Choosing operators to bound an observable: one C–H σ bond and one C–Se σ bond of methaneselenol with its C–H5 bond stretched to 1.95 Å

Methaneselenol (CH₄Se, SMILES C[SeH]), with its C–H5 bond stretched from 1.09 to 1.95 Å. Bond lengths in Å: C–Se 1.96. We keep 4 electrons in 4 atom-centred combinations of RHF/def2-SVP orbitals, and freeze the other 40. They are 1 = sp(C→Se), 2 = sp(Se→C), 3 = sp(C→H5), 4 = s(H5).

Let a_p and b_p remove an up and a down electron from orbital p, and E_pq = a_p†a_q + b_p†b_q. Then H = Σ h_pq E_pq + ½ Σ (pq|rs) (E_pq E_rs − δ_qr E_ps) is defined by these rounded integrals, with h_pq = h_qp and (pq|rs) = (qp|rs) = (rs|pq). Any others are set to zero. That can drop small repulsion integrals. With that and the rounding, this H is only a model of the active space. Energies are in millihartree.
h11 = −1720, h22 = −1280, h33 = −1565, h44 = −1227, h12 = −325, h13 = −93, h14 = −7, h23 = −10, h24 = −10, h34 = −93
(11|11) = 742, (11|22) = 379, (11|33) = 559, (11|44) = 254, (22|22) = 506, (22|33) = 287, (22|44) = 181, (33|33) = 629, (33|44) = 315, (44|44) = 640
(12|12) = 15, (13|13) = 50, (23|23) = 3, (34|34) = 8
(11|12) = 22, (11|13) = 12, (11|14) = 2, (11|23) = 3, (11|24) = −2, (11|34) = −24, (22|12) = 29, (22|13) = 4, (22|14) = 3, (22|23) = −10, (22|24) = −7, (22|34) = −7, (33|13) = 20, (33|23) = 13, (33|34) = −15, (44|12) = 4, (44|13) = 16, (44|14) = −2, (44|23) = 9, (44|24) = 5, (44|34) = −5
(12|13) = 2, (12|23) = −2, (13|14) = −4, (13|24) = 2, (13|34) = 2

E₀ is the lowest energy of this finite-basis H for 4 electrons with total spin 0. ⟨H⟩ is linear in the moments γ_pq = ⟨E_pq⟩ and Γ(pq|rs) = ⟨E_pq E_rs⟩ − δ_qr γ_ps, the spin-free one- and two-electron reduced density matrices (RDMs). As H is real, we can take the state to be real, with γ_pq = γ_qp and Γ(pq|rs) = Γ(rs|pq) = Γ(qp|sr). Minimizing ⟨H⟩ over all values of the moments that meet a chosen set of necessary conditions is a semidefinite program, and gives a lower bound (the variational 2-RDM method, or bootstrap).

Our operators are the excitations E_pq, the triplet excitations M_pq = √6 b_p†a_q, the singlet pairs S_pq = b_q a_p + b_p a_q, the triplet pairs T_pq = √6 a_q a_p, the hole pairs S† and T†, and c_p = √2 a_p and c†. The square roots only clear fractions. Averaging a state over all directions of its spin leaves γ and Γ unchanged, so we always do so, for trial states too. Then γ and Γ determine the averages of our operators' products. Normal ordering gives
⟨E_pq†E_rs⟩ = δ_pr γ_qs + Γ(qp|rs)
⟨M_pq†M_rs⟩ = 3δ_pr γ_qs − Γ(qp|rs) − 2Γ(qs|rp)
⟨S_pq†S_rs⟩ = Γ(pr|qs) + Γ(ps|qr)
⟨T_pq†T_rs⟩ = Γ(pr|qs) − Γ(ps|qr)
For holes, add 2δ_pq w_rs + 2δ_rs w_pq − δ_ps w_rq − δ_rq w_ps to each Γ(pq|rs), where w = δ − γ.

The N-representability conditions that we impose are:
- Sum rules, two for the number of electrons and one for the total spin: Σ γ_pp = 4, Σ_r Γ(pq|rr) = 3γ_pq and Σ_r Γ(pr|rq) = 0.
- Box bounds: 0 ≤ γ_pp ≤ 2, 0 ≤ Γ(pp|qq) ≤ 4, and any other γ is within ±1 and Γ within ±2.
- ⟨A†A⟩ ≥ 0 for each single operator A above.
- The square O†O has ⟨O†O⟩ ≥ 0 for every real combination O of the operators in a chosen basis, so that their moment matrix ⟨A†B⟩ is positive semidefinite. It has a block for each type of operator, and the constant 1 counts as type E. Complete blocks give the P (S, T), Q (S†, T†) and G (E, M) conditions.

This H is small enough to diagonalize, so we do that first. To make a trial state, we take the main kets of the exact lowest state, and optimize and round their amplitudes. This trial state, which we don't normalize, gives an upper bound. In its kets, pq creates the singlet pair a_p†b_q† + a_q†b_p†, and pp creates a_p†b_p†.
ψ = 50|12 34⟩ + 41|11 34⟩ + 38|22 34⟩ + 29|11 44⟩ + 29|12 44⟩ + 27|12 33⟩ + 24|22 33⟩ + 20|11 33⟩ + 19|22 44⟩ − 5|11 24⟩ + 4|14 22⟩ + 3|13 24⟩ − 2|11 23⟩ − 2|24 33⟩ + |13 22⟩ − |14 33⟩
Its energy is U ≈ −4459.181, and its correlation energy, counted from the determinant of its most occupied natural orbitals, is 60. The orbitals hold 1.04, 0.96, 0.98 and 1.02 electrons. By the gap we mean U minus the lower bound, and by a gain or loss a rise or fall of the lower bound. We also solve with complete blocks beforehand, and use that bound and E₀ to judge our progress and decide when to stop.

We want to bound X = γ22 in the lowest state with this number and spin. It is the number of electrons in orbital 2, and is 0.965 in ψ. That lowest state has ⟨H⟩ ≤ U, so we add that to the conditions, and find the least and the greatest X that they allow. We start from 41 operators, add 3 by a greedy search for the energy's bound, and drop 5 that add little to it. That gives this basis:
Complete blocks: c, c†
Block E: 1, E11, E12, E13, E21, E22, E33, E34, E43
Block M: M12, M21, M22, M32, M33, M34, M43, M44
Block S: all but S13, S14 and S23
Block S†: S11†, S12†, S22†, S33†, S34†
Block T†: T12†, T34†

We first find the interval that complete blocks allow, so that we can stop if ours gets nearly as narrow. At each step we look for single operators or groups of up to three that would rule out the solution at either end, and shortlist them by cheap estimates that use ψ. We try each candidate by solving for both ends again, and keep the one that narrows the interval most per operator. Those that we show or work through are picked afterwards: the winner, the best for each end and for the energy, and a sample that favours the better ones. We give each with the lowest eigenvalue that its block would have at each end's solution, and with what it would gain for the energy's own lower bound. The ends are rounded outwards, and their rises and falls follow from the rounded ends. Choices are made before rounding, and ties or very near ties are broken arbitrarily. Gains, losses and computed bounds follow from the rounded gaps, so a very small gain or loss shows as zero. Moments, matrix entries, weights and other diagnostics are each rounded from unrounded values, so they can disagree in the last digits, or show as zero when small. Numbers are computed in floating point unless they are called proved. Proved bounds are also rounded outwards, and the proof rounds U up. By the minimizer we mean the optimal moments, taken near their analytic centre if they aren't unique.

Step 1. Now 0.631 ≤ X ≤ 1.345, and the gap is 54.3. We try 22 candidates, and show 7.
The solution with the greatest X has Γ(14|33) = 2 (0.00 in ψ; coefficient 0 in ⟨H⟩) and Γ(12|41) = −2 (0.05 in ψ; coefficient 0 in ⟨H⟩). For A = E14, B = E33 and C = E12,
⟨A†A⟩ = γ44 + Γ(14|41) = 0.77
⟨A†B⟩ = Γ(14|33) = 2, ⟨B†B⟩ = γ33 + Γ(33|33) = 1.30
⟨A†C⟩ = γ24 + Γ(12|41) = −2.01, ⟨B†C⟩ = Γ(12|33) = 0.93, ⟨C†C⟩ = γ22 + Γ(12|21) = 1.83
So O = A − 0.8B + 0.7C has ⟨O†O⟩ = −4.6, against 1.0 in ψ.
add | eigenvalue at the least X | at the greatest | rise of the least X | fall of the greatest | gain for the energy
E14 | −3.2 | −3.0 | 0.092 | 0.089 | 24.5
E23 | −1.3 | −1.8 | 0.027 | 0.058 | 10.5
E32 | −1.5 | −1.9 | 0.030 | 0.060 | 11.5
E41 | −3.2 | −3.6 | 0.083 | 0.091 | 23.8
M11, M14 | −7.0 | −7.1 | 0.086 | 0.089 | 24.4
M41 | −3.6 | −3.6 | 0.063 | 0.068 | 18.4
S14 | −3.8 | −4.6 | 0.047 | 0.067 | 16.5
We keep E14, which moves an electron from s(H5) to sp(C→Se).

Step 2. Now 0.723 ≤ X ≤ 1.256, and the gap is 29.78. We try 24 candidates, and show 8.
The solution with the greatest X has Γ(23|44) = −0.89 (−0.03 in ψ; coefficient 18 in ⟨H⟩, counting every term with this moment) and Γ(24|43) = 0.73 (−0.06 in ψ; coefficient 0 in ⟨H⟩). For A = T34† and B = T24†,
⟨A†A⟩ = 6 − 3γ33 − 3γ44 + Γ(33|44) − Γ(34|43) = 0.03
⟨A†B⟩ = −3γ23 + Γ(23|44) − Γ(24|43) = −1.28, ⟨B†B⟩ = 6 − 3γ22 − 3γ44 + Γ(22|44) − Γ(24|42) = 1.20
So O = A + 0.6B has ⟨O†O⟩ = −1.1, against 0.72 in ψ.
add | at the least | at the greatest | rise | fall | energy
E24 | −0.39 | −0.70 | 0.025 | 0.042 | 6.77
E31 | −0.26 | −0.62 | 0.021 | 0.041 | 6.34
E31, E32 | −0.71 | −1.2 | 0.071 | 0.115 | 17.38
E32 | −0.36 | −0.77 | 0.017 | 0.045 | 5.94
E41 | −0.27 | −0.44 | 0.007 | 0.024 | 3.49
M13 | −1.2 | −1.6 | 0.045 | 0.074 | 12.44
M41 | −0.95 | −0.70 | 0.006 | 0.007 | 1.59
T24† | −0.085 | −0.81 | 0.002 | 0.020 | 1.51
We keep M13, which moves an electron from sp(C→H5) to sp(C→Se) and flips its spin.

Step 3. Now 0.768 ≤ X ≤ 1.182, and the gap is 17.34. We try 21 candidates, and show 8.
The solution with the greatest X has Γ(14|22) = 0.40 (0.04 in ψ; coefficient 6 in ⟨H⟩) and Γ(11|23) = −0.31 (−0.06 in ψ; coefficient 6 in ⟨H⟩). For A = S13, B = S24 and C = S12,
⟨A†A⟩ = Γ(11|33) + Γ(13|31) = 0.23
⟨A†B⟩ = Γ(12|34) + Γ(14|32) = 0.26, ⟨B†B⟩ = Γ(22|44) + Γ(24|42) = 0.41
⟨A†C⟩ = Γ(11|23) + Γ(12|31) = −0.22, ⟨B†C⟩ = Γ(12|24) + Γ(14|22) = 0.50, ⟨C†C⟩ = Γ(11|22) + Γ(12|21) = 1.16
So O = A − B + 0.5C has ⟨O†O⟩ = −0.31, against 0.47 in ψ.
add | at the least | at the greatest | rise | fall | energy
E23 | −0.077 | −0.26 | 0.005 | 0.021 | 1.58
E24 | −0.34 | −0.50 | 0.028 | 0.028 | 4.18
E24, E32, E42 | −0.45 | −0.75 | 0.055 | 0.068 | 8.70
M23 | −0.49 | −1.1 | 0.012 | 0.038 | 3.76
M41 | −0.40 | −0.66 | 0.015 | 0.020 | 2.67
S13 | −0.16 | −0.26 | 0.006 | 0.014 | 1.89
T12, T13, T14 | −0.42 | −0.68 | 0.025 | 0.030 | 4.76
T23† | −0.15 | −0.30 | 0.006 | 0.006 | 0.97
We keep E24, which moves an electron from s(H5) to sp(Se→C).

Step 4. Now 0.796 ≤ X ≤ 1.154, and the gap is 13.16. We try 23 candidates, and show 9.
The solution with the greatest X has Γ(11|23) = −0.48 (−0.06 in ψ; coefficient 6 in ⟨H⟩) and γ11 = 0.85 (1.04 in ψ). For A = E11, B = E12 and C = E23,
⟨A†A⟩ = γ11 + Γ(11|11) = 1.12
⟨A†B⟩ = γ12 + Γ(11|12) = 1.32, ⟨B†B⟩ = γ22 + Γ(12|21) = 1.73
⟨A†C⟩ = Γ(11|23) = −0.48, ⟨B†C⟩ = Γ(12|32) = 0.01, ⟨C†C⟩ = γ33 + Γ(23|32) = 0.54
So O = A − 0.7B + 0.7C has ⟨O†O⟩ = −0.30, against 0.35 in ψ.
add | at the least | at the greatest | rise | fall | energy
E23 | −0.22 | −0.45 | 0.026 | 0.047 | 4.81
E31 | −0.091 | −0.093 | 0.015 | 0.017 | 2.23
M14 | −0.39 | −0.61 | 0.008 | 0.013 | 1.66
M24 | −0.86 | −0.91 | 0.017 | 0.021 | 2.72
M24, M41, M42 | −1.7 | −1.8 | 0.048 | 0.069 | 7.24
M31 | −0.56 | −0.77 | 0.016 | 0.026 | 2.96
M42 | −1.1 | −1.2 | 0.027 | 0.045 | 4.77
S14 | −0.34 | −0.43 | 0.013 | 0.015 | 2.08
S23† | −0.22 | −0.59 | 0.010 | 0.028 | 2.59
We keep E23, which moves an electron from sp(C→H5) to sp(Se→C).

Step 5. Now 0.822 ≤ X ≤ 1.107, and the gap is 8.35. We try 23 candidates, and show 8.
The solution with the greatest X has Γ(14|34) = −0.09 (0.01 in ψ; coefficient 0 in ⟨H⟩) and γ13 = 0.12 (0.05 in ψ; coefficient −186 in ⟨H⟩). For A = M34, B = M43 and C = M41,
⟨A†A⟩ = 3γ44 − 2Γ(33|44) − Γ(34|43) = 0.72
⟨A†B⟩ = −3Γ(34|34) = −0.706, ⟨B†B⟩ = 3γ33 − 2Γ(33|44) − Γ(34|43) = 0.77
⟨A†C⟩ = −3Γ(14|34) = 0.27, ⟨B†C⟩ = 3γ13 − 2Γ(13|44) − Γ(14|43) = 0.24, ⟨C†C⟩ = 3γ11 − 2Γ(11|44) − Γ(14|41) = 1.22
So O = A + B − 0.4C has ⟨O†O⟩ = −0.13, against 0.25 in ψ.
add | at the least | at the greatest | rise | fall | energy
E42 | −0.058 | −0.052 | 0.006 | 0.006 | 0.82
M23 | −0.26 | −0.48 | 0.023 | 0.034 | 3.06
M24 | −0.20 | −0.36 | 0.016 | 0.023 | 2.12
M41 | −0.22 | −0.27 | 0.008 | 0.008 | 1.00
S23† | −0.0092 | −0.12 | 0.002 | 0.008 | 0.72
S44† | −0.21 | −0.16 | 0.005 | 0.002 | 0.45
T13†, T23†, T24† | −0.14 | −0.20 | 0.026 | 0.041 | 3.45
T24† | −0.020 | −0.039 | 0.005 | 0.002 | 0.43
We keep M23, which moves an electron from sp(C→H5) to sp(Se→C) and flips its spin.

Step 6. Now 0.845 ≤ X ≤ 1.073, and the gap is 5.29. We try 25 candidates, and show 6.
The solution with the least X has Γ(22|44) = 0.852 (0.95 in ψ), Γ(14|44) = 0.082 (0.02 in ψ; coefficient −4 in ⟨H⟩), Γ(24|44) = −0.064 (−0.02 in ψ; coefficient 10 in ⟨H⟩), Γ(11|44) = 1.25, Γ(12|44) = 1.002, Γ(14|41) = −0.54, Γ(14|42) = −0.513, Γ(24|42) = −0.499 and Γ(44|44) = 0.31. For O = S24 − 0.7 S14 + 0.4 S44,
⟨O†O⟩ = [Γ(22|44) + Γ(24|42)] + 0.49[Γ(11|44) + Γ(14|41)] + 0.32Γ(44|44) − 1.4[Γ(12|44) + Γ(14|42)] + 1.6Γ(24|44) − 1.12Γ(14|44) = 0.353 + 0.348 + 0.099 − 0.685 − 0.102 − 0.092 = −0.079, against 0.066 in ψ.
add | at the least | at the greatest | rise | fall | energy
E31 | −0.023 | −0.018 | 0.011 | 0.011 | 0.92
M24 | −0.039 | −0.068 | 0.005 | 0.007 | 0.52
S13 | −0.13 | −0.18 | 0.005 | 0.006 | 0.47
S14 | −0.14 | −0.15 | 0.004 | 0.007 | 0.46
S13† | −0.030 | −0.040 | 0.007 | 0.009 | 0.68
T13† | −0.013 | −0.0023 | 0.001 | 0.001 | 0.05
We keep E31, which moves an electron from sp(C→Se) to sp(C→H5).

Step 7. Now 0.856 ≤ X ≤ 1.062, and the gap is 4.37. We try 22 candidates, and show 7.
The solution with the greatest X has γ33 = 0.992 (0.975 in ψ) and γ13 = 0.084 (0.055 in ψ; coefficient −186 in ⟨H⟩). For A = S33†, B = S34†, C = S13† and D = S11†,
⟨A†A⟩ = 4 − 4γ33 + 2Γ(33|33) = 0.523
⟨A†B⟩ = −2γ34 + 2Γ(33|34) = −0.856, ⟨B†B⟩ = 2 − γ33 − γ44 + Γ(33|44) + Γ(34|43) = 1.499
⟨A†C⟩ = −2γ13 + 2Γ(13|33) = −0.088, ⟨B†C⟩ = −γ14 + Γ(13|34) + Γ(14|33) = −0.098, ⟨C†C⟩ = 2 − γ11 − γ33 + Γ(11|33) + Γ(13|31) = 0.44
⟨A†D⟩ = 2Γ(13|13) = −0.061, ⟨B†D⟩ = 2Γ(13|14) = −0.04, ⟨C†D⟩ = −2γ13 + 2Γ(11|13) = −0.10, ⟨D†D⟩ = 4 − 4γ11 + 2Γ(11|11) = 0.92
So O = A + 0.6B + 0.3C + 0.1D has ⟨O†O⟩ = −0.027, against 0.019 in ψ.
add | at the least | at the greatest | rise | fall | energy
E41 | −0.040 | −0.061 | 0.002 | 0.005 | 0.35
E42 | −0.049 | −0.044 | 0.006 | 0.007 | 0.61
M41 | −0.19 | −0.29 | 0.005 | 0.007 | 0.58
M42 | −0.064 | −0.078 | 0.003 | 0.005 | 0.37
S13† | −0.026 | −0.036 | 0.005 | 0.007 | 0.51
S13†, S14† | −0.079 | −0.10 | 0.009 | 0.012 | 0.90
S14†, S23† | −0.069 | −0.086 | 0.006 | 0.010 | 0.69
We keep E42, which moves an electron from sp(Se→C) to s(H5).

Step 8. Now 0.862 ≤ X ≤ 1.055, and the gap is 3.76. We try 20 candidates, and show 6.
The solution with the greatest X has Γ(14|44) = 0.103 (0.02 in ψ; coefficient −4 in ⟨H⟩), Γ(11|44) = 0.99 (1.09 in ψ), Γ(24|42) = −0.57 (−0.51 in ψ; coefficient 0 in ⟨H⟩), Γ(12|44) = 0.973, Γ(14|41) = −0.43, Γ(14|42) = −0.488, Γ(22|44) = 1.02, Γ(24|44) = −0.049 and Γ(44|44) = 0.25. For O = S14 − S24 − 0.5 S44,
⟨O†O⟩ = [Γ(11|44) + Γ(14|41)] + [Γ(22|44) + Γ(24|42)] + 0.5Γ(44|44) − 2[Γ(12|44) + Γ(14|42)] − 2Γ(14|44) + 2Γ(24|44) = 0.560 + 0.450 + 0.125 − 0.970 − 0.206 − 0.098 = −0.139, against 0.093 in ψ.
add | at the least | at the greatest | rise | fall | energy
E41 | −0.039 | −0.054 | 0.009 | 0.010 | 0.69
M24 | −0.056 | −0.069 | 0.007 | 0.010 | 0.64
M41 | −0.077 | −0.11 | 0.003 | 0.003 | 0.23
S14 | −0.089 | −0.13 | 0.008 | 0.012 | 0.73
S14†, S24† | −0.075 | −0.082 | 0.006 | 0.009 | 0.60
T14†, T24† | −0.047 | −0.060 | 0.006 | 0.007 | 0.50
We keep S14, which takes a singlet pair from sp(C→Se) and s(H5).

Step 9. Now 0.870 ≤ X ≤ 1.043, and the gap is 3.03. We try 24 candidates, and show 9.
The solution with the least X has Γ(11|22) = 0.590 (0.605 in ψ). For A = T12, B = T13 and C = T14,
⟨A†A⟩ = Γ(11|22) − Γ(12|21) = 0.0084
⟨A†B⟩ = Γ(11|23) − Γ(12|31) = −0.138, ⟨B†B⟩ = Γ(11|33) − Γ(13|31) = 1.62
⟨A†C⟩ = Γ(11|24) − Γ(12|41) = −0.107, ⟨B†C⟩ = Γ(11|34) − Γ(13|41) = 1.47, ⟨C†C⟩ = Γ(11|44) − Γ(14|41) = 1.76
So O = A + 0.1B − 0.04C has ⟨O†O⟩ = −0.0034, against 0.0047 in ψ.
add | at the least | at the greatest | rise | fall | energy
S13† | −0.011 | −0.015 | 0.002 | 0.003 | 0.19
E32 | −0.015 | −0.0064 | 0.004 | 0.001 | 0.14
M31 | −0.033 | −0.0084 | 0.002 | 0.000 | 0.07
S13 | −0.017 | −0.011 | 0.003 | 0.002 | 0.17
S14†, S24† | −0.027 | −0.020 | 0.003 | 0.002 | 0.22
S23† | −0.0093 | −0.014 | 0.002 | 0.002 | 0.16
T12, T13 | −0.0034 | 0.0014 | 0.000 | 0.000 | 0.00
T12, T13, T14 | −0.0041 | 0.0013 | 0.001 | 0.000 | 0.00
T23†, T24† | −0.0078 | −0.0023 | 0.002 | 0.000 | 0.07
We keep S13†, which puts a singlet pair into sp(C→Se) and sp(C→H5).

Step 10. Now 0.872 ≤ X ≤ 1.040, and the gap is 2.839. We try 20 candidates, and show 8.
The solution with the least X has Γ(11|22) = 0.590 (0.605 in ψ). For A = T12 and B = T23,
⟨A†A⟩ = Γ(11|22) − Γ(12|21) = 0.0071
⟨A†B⟩ = Γ(12|23) − Γ(13|22) = −0.114, ⟨B†B⟩ = Γ(22|33) − Γ(23|32) = 1.23
So O = A + 0.1B has ⟨O†O⟩ = −0.0034, against 0.0036 in ψ.
add | at the least | at the greatest | rise | fall | energy
E32 | −0.016 | −0.010 | 0.005 | 0.002 | 0.199
M14 | −0.010 | −0.011 | 0.003 | 0.002 | 0.134
M31 | −0.034 | −0.018 | 0.003 | 0.001 | 0.108
M42 | −0.0055 | −0.0024 | 0.001 | 0.000 | 0.038
S13, S23 | −0.024 | −0.018 | 0.005 | 0.004 | 0.268
S44† | −0.026 | −0.027 | 0.003 | 0.001 | 0.105
T12, T14, T34 | −0.0013 | −0.00029 | 0.001 | 0.000 | 0.014
T12, T23 | −0.0035 | 0.0017 | 0.001 | 0.000 | 0.005
We keep E32, which moves an electron from sp(Se→C) to sp(C→H5).

Step 11. Now 0.877 ≤ X ≤ 1.038, and the gap is 2.640. We try 22 candidates, and show 5.
The solution with the least X has γ44 = 1.045 (1.021 in ψ). For A = T34† and B = T14†,
⟨A†A⟩ = 6 − 3γ33 − 3γ44 + Γ(33|44) − Γ(34|43) = 0.0071
⟨A†B⟩ = −3γ13 + Γ(13|44) − Γ(14|43) = −0.109, ⟨B†B⟩ = 6 − 3γ11 − 3γ44 + Γ(11|44) − Γ(14|41) = 1.25
So O = A + 0.1B has ⟨O†O⟩ = −0.0022, against 0.0036 in ψ.
add | at the least | at the greatest | rise | fall | energy
E41 | −0.0086 | −0.0059 | 0.002 | 0.001 | 0.066
M14 | −0.0053 | −0.0081 | 0.001 | 0.001 | 0.061
S13 | −0.0089 | −0.0079 | 0.003 | 0.002 | 0.160
S23 | −0.0091 | −0.0078 | 0.002 | 0.002 | 0.146
T14† | −0.0031 | −0.00058 | 0.001 | 0.000 | 0.018
We keep S13, which takes a singlet pair from sp(C→Se) and sp(C→H5).

Step 12. Now 0.880 ≤ X ≤ 1.036, and the gap is 2.480. We try 21 candidates, and show 7.
The solution with the least X has γ11 = 1.12 (1.04 in ψ) and Γ(22|34) = 0.74 (0.83 in ψ; coefficient −14 in ⟨H⟩). For A = S13†, B = S23†, C = S24† and D = S14†,
⟨A†A⟩ = 2 − γ11 − γ33 + Γ(11|33) + Γ(13|31) = 0.3796
⟨A†B⟩ = −γ12 + Γ(12|33) + Γ(13|32) = −0.4968, ⟨B†B⟩ = 2 − γ22 − γ33 + Γ(22|33) + Γ(23|32) = 0.6624
⟨A†C⟩ = Γ(12|34) + Γ(14|32) = 0.3535, ⟨B†C⟩ = −γ34 + Γ(22|34) + Γ(23|42) = −0.4819, ⟨C†C⟩ = 2 − γ22 − γ44 + Γ(22|44) + Γ(24|42) = 0.4618
⟨A†D⟩ = −γ34 + Γ(11|34) + Γ(13|41) = −0.3738, ⟨B†D⟩ = Γ(12|43) + Γ(13|42) = 0.4876, ⟨C†D⟩ = −γ12 + Γ(12|44) + Γ(14|42) = −0.4685, ⟨D†D⟩ = 2 − γ11 − γ44 + Γ(11|44) + Γ(14|41) = 0.4996
So O = A + 0.8B + 0.64C + 0.6D has ⟨O†O⟩ = −0.0036, against 0.0070 in ψ.
add | at the least | at the greatest | rise | fall | energy
M14 | −0.0016 | −0.0026 | 0.000 | 0.001 | 0.039
M31 | −0.0028 | −0.0023 | 0.000 | 0.001 | 0.028
S23 | −0.0073 | −0.0075 | 0.001 | 0.002 | 0.103
S14† | −0.00060 | −0.00060 | 0.000 | 0.001 | 0.008
S14†, S23†, S24† | −0.0082 | −0.0076 | 0.001 | 0.001 | 0.058
T12, T13, T34 | −0.0033 | −0.000088 | 0.000 | 0.000 | 0.013
T24† | −0.0033 | −0.000088 | 0.000 | 0.000 | 0.013
We keep S23, which takes a singlet pair from sp(Se→C) and sp(C→H5).

Step 13. Now 0.881 ≤ X ≤ 1.034, and the gap is 2.377. We try 22 candidates, and show 9.
The solution with the least X has Γ(44|44) = 0.296 (0.273 in ψ) and γ33 = 0.956 (0.975 in ψ). For A = M33, B = M44, C = M13 and D = M41,
⟨A†A⟩ = 3γ33 − 3Γ(33|33) = 2.23222
⟨A†B⟩ = −Γ(33|44) − 2Γ(34|43) = −2.23213, ⟨B†B⟩ = 3γ44 − 3Γ(44|44) = 2.24438
⟨A†C⟩ = −3Γ(13|33) = −0.0762, ⟨B†C⟩ = −Γ(13|44) − 2Γ(14|43) = −0.0334, ⟨C†C⟩ = 3γ33 − 2Γ(11|33) − Γ(13|31) = 1.380
⟨A†D⟩ = −2Γ(13|34) − Γ(14|33) = −0.0682, ⟨B†D⟩ = 3γ14 − 3Γ(14|44) = −0.0039, ⟨C†D⟩ = −3Γ(13|14) = −0.086, ⟨D†D⟩ = 3γ11 − 2Γ(11|44) − Γ(14|41) = 1.49
So O = A + B + 0.08C + 0.05D has ⟨O†O⟩ = −0.00054, against 0.015 in ψ.
add | at the least | at the greatest | rise | fall | energy
M24 | −0.0020 | −0.0034 | 0.001 | 0.001 | 0.076
E41 | −0.0028 | −0.0017 | 0.001 | 0.001 | 0.020
M11, M14, M24 | −0.015 | −0.0057 | 0.003 | 0.002 | 0.144
M31 | −0.00076 | −0.0024 | 0.000 | 0.001 | 0.027
M31, M41 | −0.0035 | −0.0042 | 0.002 | 0.002 | 0.102
M41 | −0.0013 | −0.00063 | 0.001 | 0.000 | 0.029
T12, T13, T34 | −0.0033 | 0 | 0.001 | 0.000 | 0.013
T14, T34 | 0.0034 | −0.00053 | 0.000 | 0.000 | 0.000
T13†, T23†, T24† | −0.0047 | −0.00093 | 0.001 | 0.000 | 0.031
We keep M24, which moves an electron from s(H5) to sp(Se→C) and flips its spin.

Step 14. Now 0.8825 ≤ X ≤ 1.0321, and the gap is 2.301. We try 21 candidates, and show 8.
The solution with the least X has γ44 = 1.044 (1.021 in ψ) and γ11 = 1.12 (1.04 in ψ). For A = T34†, B = T12† and C = T23†,
⟨A†A⟩ = 6 − 3γ33 − 3γ44 + Γ(33|44) − Γ(34|43) = 0.0062
⟨A†B⟩ = Γ(13|24) − Γ(14|23) = −0.0067, ⟨B†B⟩ = 6 − 3γ11 − 3γ22 + Γ(11|22) − Γ(12|21) = 0.0071
⟨A†C⟩ = 3γ24 + Γ(23|34) − Γ(24|33) = −0.106, ⟨B†C⟩ = 3γ13 + Γ(12|23) − Γ(13|22) = 0.082, ⟨C†C⟩ = 6 − 3γ22 − 3γ33 + Γ(22|33) − Γ(23|32) = 1.75
So O = A + 0.4B + 0.04C has ⟨O†O⟩ = −0.0011, against 0.010 in ψ.
add | at the least | at the greatest | rise | fall | energy
M14 | −0.0087 | −0.0043 | 0.0019 | 0.0007 | 0.068
S23† | −0.00034 | −0.00045 | 0.0000 | 0.0001 | 0.005
S44† | −0.0082 | −0.020 | 0.0002 | 0.0009 | 0.029
T12, T13 | −0.0028 | 0.0007 | 0.0008 | 0.0000 | 0.007
T12, T23 | −0.0023 | 0.0015 | 0.0005 | 0.0000 | 0.001
T14†, T23† | −0.0031 | −0.0010 | 0.0010 | 0.0004 | 0.024
T23† | −0.00086 | −0.00051 | 0.0002 | 0.0001 | 0.000
T24† | −0.0035 | −0.00030 | 0.0011 | 0.0000 | 0.022
We keep M14, which moves an electron from s(H5) to sp(C→Se) and flips its spin.

We have added 14 operators. We stop here, because little is left to gain in this way. A greedy search for the energy's bound, in which we allow larger groups, would have added E14, E23, E24, E31, E32, E41, E42, M13, M14, M23, S13, S14, S23 and S13† instead.
basis | least X | greatest X | energy's gap
chosen for X | 0.884 | 1.032 | 2.233
chosen for the energy | 0.882 | 1.032 | 2.297
complete | 0.888 | 1.027 | 1.971

For a proof, we bound H + fX from below with our basis, where 1/|f| is about the multiplier of the energy condition at each end. The certificates, rounded to rational numbers and verified in exact arithmetic, prove that in every state with this number and spin:
⟨H⟩ + 61X ≥ −4405.24, so ⟨H⟩ ≤ −4459.18 gives X ≥ 0.884.
⟨H⟩ − 61X ≥ −4522.10, so ⟨H⟩ ≤ −4459.18 gives X ≤ 1.032.
So we have proved 0.884 ≤ X ≤ 1.032 in the lowest state of this H with this number and spin. The exact state from our earlier diagonalization has X ≈ 0.959.